Particular solutions in a notched heptagon

The vertices are A(0, 0), B(4, 1), C(7, 0), D(8, 1), E(7, 2), F(4, 2) and G(1, 1), anticlockwise. Enclose the lowest eigenvalues of the continuum −∇² with hard walls.

Bounds are rounded outwards (lower ones down, upper ones up), and the relative error ε is rounded up.

In polar coordinates about a corner, with θ = 0 on the next side and continuous across the polygon, write [ν] = J_ν(2.11r) sin νθ. If ν is a multiple of 180°/angle, this vanishes on both adjacent sides. The sum u of the terms below solves −∇²u = 2.11²u exactly, and is fitted to be small on the walls. Every fit starts from an accurate finite-element estimate of the level.

corner | angle | terms | r, θ at (6.2, 1.2) | value there
A | 30.96° | 0.19[5.813] | 6.315, −3.1° | 0.0004
B | 212.47° | 0.28[0.847] + 0.35[1.694] + 0.28[2.542] + 0.39[3.389] | 2.209, 23.6° | 0.2201
C | 116.57° | 1.3[1.544] − 0.31[3.088] | 1.442, 78.7° | 0.6101
D | 90° | −0.55[2] − 0.22[4] | 1.811, 38.7° | −0.2412
E | 135° | 1.03[4/3] + 0.39[8/3] | 1.131, 45.0° | 0.5703
F | 161.57° | 0.14[1.114] − 0.25[2.228] − 0.83[3.342] | 2.341, 141.6° | −0.2987
G | 153.43° | −0.04[1.173] − 0.55[2.346] + 0.61[3.519] | 5.204, 137.2° | 0.1372

side | u at its midpoint, corner by corner | proved bound on its size along the side
AB | −0.069 + 0.124 + 0.034 − 0.297 + 0.186 = −0.022 | 0.030
BC | 0.037 + 0.103 + 0.069 − 0.116 − 0.051 = 0.042 | 0.043
CD | −0.025 − 0.080 + 0.054 + 0.192 − 0.100 = 0.041 | 0.051
DE | −0.006 − 0.157 + 0.247 + 0.045 − 0.068 = 0.061 | 0.063
EF | −0.020 + 0.203 − 0.139 − 0.018 − 0.012 = 0.014 | 0.052
FG | 0.054 − 0.095 − 0.006 + 0.042 = −0.005 | 0.031
GA | 0.013 + 0.064 − 0.107 − 0.031 + 0.071 = 0.010 | 0.026

On the disc of radius 0.8 about (6.2, 1.2), the angular mean of u is 0.998 J₀(2.11r), whose square integrates to 0.998²π×0.8²(J₀² + J₁²), with J₀ = 0.405 and J₁ = 0.577 at the rim. So ‖u‖ ≥ 0.997. Then ε = (wall maximum)√area/‖u‖ ≤ 0.063√8.5/0.997 ≤ 0.19, and Moler–Payne puts a level between 2.11²/(1 ± ε), in [3.74, 5.50]. It is λ₁, since finite elements prove λ₂ ≥ 7.37. Longer sums, with the wavenumber refitted, give:

terms | relative error ε | lower | upper | time
24 | 0.025 | 4.49 | 4.73 | 0.4 s
32 | 0.0045 | 4.588 | 4.631 | 0.5 s
40 | 0.00092 | 4.6049 | 4.6135 | 0.6 s
48 | 0.00012 | 4.6086 | 4.6098 | 0.7 s

With one corner left out and all 40 terms placed at the others, ε is 0.062 without E (ν = 4/3), 0.036 without B (ν = 0.847), 0.033 without C (ν = 1.544), 0.0074 without F (ν = 1.114), 0.0012 without A (ν = 5.813), 0.00060 without D (ν = 2) and 0.00015 without G (ν = 1.173).

Higher levels are enclosed in the same way, and numbered by finite-element bounds on their neighbours.

level | the one before ≤ | the next ≥ | ε, 48 terms | enclosure
2 | 4.61 | 10.3 | 0.0013 | 7.447 to 7.467
3 | 7.46 | 12.9 | 0.0028 | 10.450 to 10.510
4 | 10.5 | 14.5 | 0.097 | not identified